A donor in a prolate valley and a magnetic field

The masses along x, y and z are 1, 1 and 5. In effective atomic units H = ½(p_x + A_x)² + ½(p_y + A_y)² + 0.1p_z² − 1/r, with A = ½(−y, x, 0) for a field B = 1. Enclose E, the lowest level with L_z = m = 0 and even parity under z → −z, in the 3D continuum.

Bounds are rounded outwards (lower ones down, upper ones up), and each ε up to which W ≥ 0 is proved is rounded down. Gaps and percentages come from the printed numbers.

Without the attraction the spectrum starts at E₀ = 0.5, the lowest Landau level.

Lowering every inverse mass to 0.2 and dropping the harmonic term leaves a Coulomb level with n = 1, so E ≥ −1/(2·0.2·1²) ≥ −2.500. The kinetic energy contains 0.1(p_x² + p_y² + p_z²) and 0.4(p_x² + p_y²). Each can take part of the charge, as a Coulomb problem in 3 and 2 dimensions with n ≥ 1 and 1/2. Shares in the ratio 0.2 : 0.2 give E ≥ −1/0.8 ≥ −1.250. From above, the trial function e^(−λr) with nℓ = 1s has ⟨H⟩ = (11/30)λ² − λ + 0.25/λ², and λ = 1.5 gives E ≤ −0.563.

To prove E ≥ ε, show that H − ε has no negative eigenvalue. For a share t of the kinetic energy, write H − ε = [t(p² + λ²)/2 − 1/r] + W. The bracket is diagonal in the Sturmians, which are Coulomb functions with the common exponent λ and ⟨1/r⟩ = 1. Its entries are tλn − 1, with n = radial nodes + ℓ + 1, so only the first few are negative. W is a sum of squares ‖Xψ‖². Projecting each Xψ on a few Sturmians can only lower it, and leaves a finite matrix (Bazley–Fox).

Take t = 0.2, λ = 3.5 and ε = −0.826, so that W = 0.4|p_x − ip_y − ½i(x − iy)|² + 0.025(x² + y²) + 0.001 in this sector, where |X|² means X†X. Drop the last term, which is positive. Let c₁ to c₈ be ψ's coefficients on (nℓ) = 1s, 2s, 3s, 3d, 4s, 4d, 5s, 5d. The bracket is nonnegative on all others, and on these it gives
  −0.3c₁² + 0.4c₂² + 1.1c₃² + 1.1c₄² + 1.8c₅² + 1.8c₆² + 2.5c₇² + 2.5c₈².
Projected on n ≤ 3, the term in |p_x − ip_y − ½i(x − iy)|² adds
  0.7304(c₁ + 0.6393c₂ − 0.6078c₃ + 0.9248c₄ − 0.4648c₅ + 0.4179c₆ + 0.03499c₇ − 0.02927c₈)²
  + 0.6256(c₂ + 0.3880c₃ − 0.1622c₄ − 1.130c₅ + 1.026c₆ + 0.07763c₇ − 0.06495c₈)².
The term in x² + y² adds
  0.001166(c₁ − (3√2/2)c₂ + √3 c₃ − (√6/2)c₄ − (1/2)c₅ + (1/2)c₆)²
  + 0.002915(c₂ − √6 c₃ + (2√3/5)c₄ + (3√2/2)c₅ − (9√2/10)c₆ − (√10/5)c₇ + (√7/5)c₈)².
The sum has the diagonal 0.432, 1.33, 1.48, 1.74, 2.77, 2.59, 2.51, 2.50. Eliminating c₈ down to c₁ gives the pivots 2.50, 2.51, 2.59, 2.47, 1.73, 1.36, 0.866, 0.025. With no negative pivots, E ≥ −0.826.

Now every square is projected on n ≤ N + 1 and ℓ ≤ max ℓ + 1. The upper bound is Rayleigh–Ritz's on n ≤ N, with its own λ, and both are checked in interval arithmetic.
N | max ℓ | functions | λ | t | lower | upper | gap/binding | seconds, given λ
1 | 0 | 1 | 3.5 | 0.196 | −0.81 | −0.56 | 0.21 | 0.02
2 | 1 | 2 | 3.5 | 0.19 | −0.80 | −0.57 | 0.20 | 0.02
3 | 2 | 4 | 4 | 0.14 | −0.705 | −0.660 | 0.038 | 0.02
5 | 4 | 9 | 5 | 0.091 | −0.6837 | −0.6727 | 0.0094 | 0.02
7 | 6 | 16 | 6 | 0.063 | −0.6791 | −0.67588 | 0.0027 | 0.02
10 | 9 | 30 | 6 | 0.063 | −0.6775 | −0.67631 | 0.0010 | 0.03
14 | 13 | 56 | 8 | 0.036 | −0.67675 | −0.676413 | 2.9e-4 | 0.03
20 | 17 | 108 | 10 | 0.023 | −0.676521 | −0.6764274 | 8.0e-5 | 0.04
28 | 21 | 198 | 12 | 0.016 | −0.676458 | −0.6764293 | 2.4e-5 | 0.07
40 | 27 | 378 | 15 | 0.01 | −0.6764377 | −0.6764296 | 6.9e-6 | 0.2
55 | 35 | 684 | 20 | 0.0058 | −0.6764321 | −0.6764297 | 2.0e-6 | 1
The binding energy obeys 1.1764297 ≤ E₀ − E ≤ 1.1764321, and relative gaps use its lower end. The earlier lower bounds fall short of the best upper one by 155% (heaviest mass), 49% (split charge) and 13% (the worked projection).

At N = 28 and ε = −0.676458, W = 0.492|p_x − ip_y − ½i(x − iy)|² + 0.002(x² + y²) + 0.092p_z² + 0.016458. Without the term in |p_x − ip_y − ½i(x − iy)|², the bound is −11; without x² + y², the bound is −0.6781; without p_z², the bound is −1.18.

Keeping only the lowest angular momenta, at N = 28 and the same λ, with t searched afresh:
max ℓ | its weight in ψ at N = 55 (uncertified) | lower | upper
0 | 0.9291 | −0.88 | −0.57
2 | 0.0661 | −0.688 | −0.662
4 | 0.0044 | −0.6775 | −0.6748
6 | 3.3e-4 | −0.67656 | −0.67626
8 | 2.7e-5 | −0.676468 | −0.676410

At N = 28 and λ = 12, a small t leaves more Sturmians with tλn < 1, and a large t makes W ≥ 0 fail sooner:
t | 1/(tλ) | W ≥ 0 is proved up to ε = | lower
0.002 | 41.7 | 0.355 | none found
0.004 | 20.8 | 0.210 | none found
0.009 | 9.26 | −0.153 | −0.676496
0.016 | 5.21 | −0.660 | −0.676458
0.032 | 2.60 | −1.820 | −1.83

The best Ritz function's moments (uncertified), with the first trial's in brackets, are ⟨1/r⟩ ≈ 1.75 (1.50), ⟨x² + y²⟩ ≈ 0.792 (0.889), ⟨z²⟩ ≈ 0.141 (0.444), ⟨p_x² + p_y²⟩ ≈ 1.52 (1.50) and ⟨p_z²⟩ ≈ 2.15 (0.750).

Other levels, bounded the same way:
sector | level | lower | upper | level − E ≥ | ≤
m = 0, odd in z | 1 | −0.0481 | −0.0480 | 0.6283 | 0.6285
m = −1, even in z | 1 | −0.0575 | −0.0574 | 0.6189 | 0.6191
m = −1, odd in z | 1 | 0.1332 | 0.1333 | 0.8096 | 0.8098

Varying B:
B | E₀ | binding at least | at most
0.3 | 0.15 | 0.9287 | 0.9288
0.7 | 0.35 | 1.0800 | 1.0802
1 | 0.5 | 1.1764 | 1.1765
1.4 | 0.7 | 1.2890 | 1.2892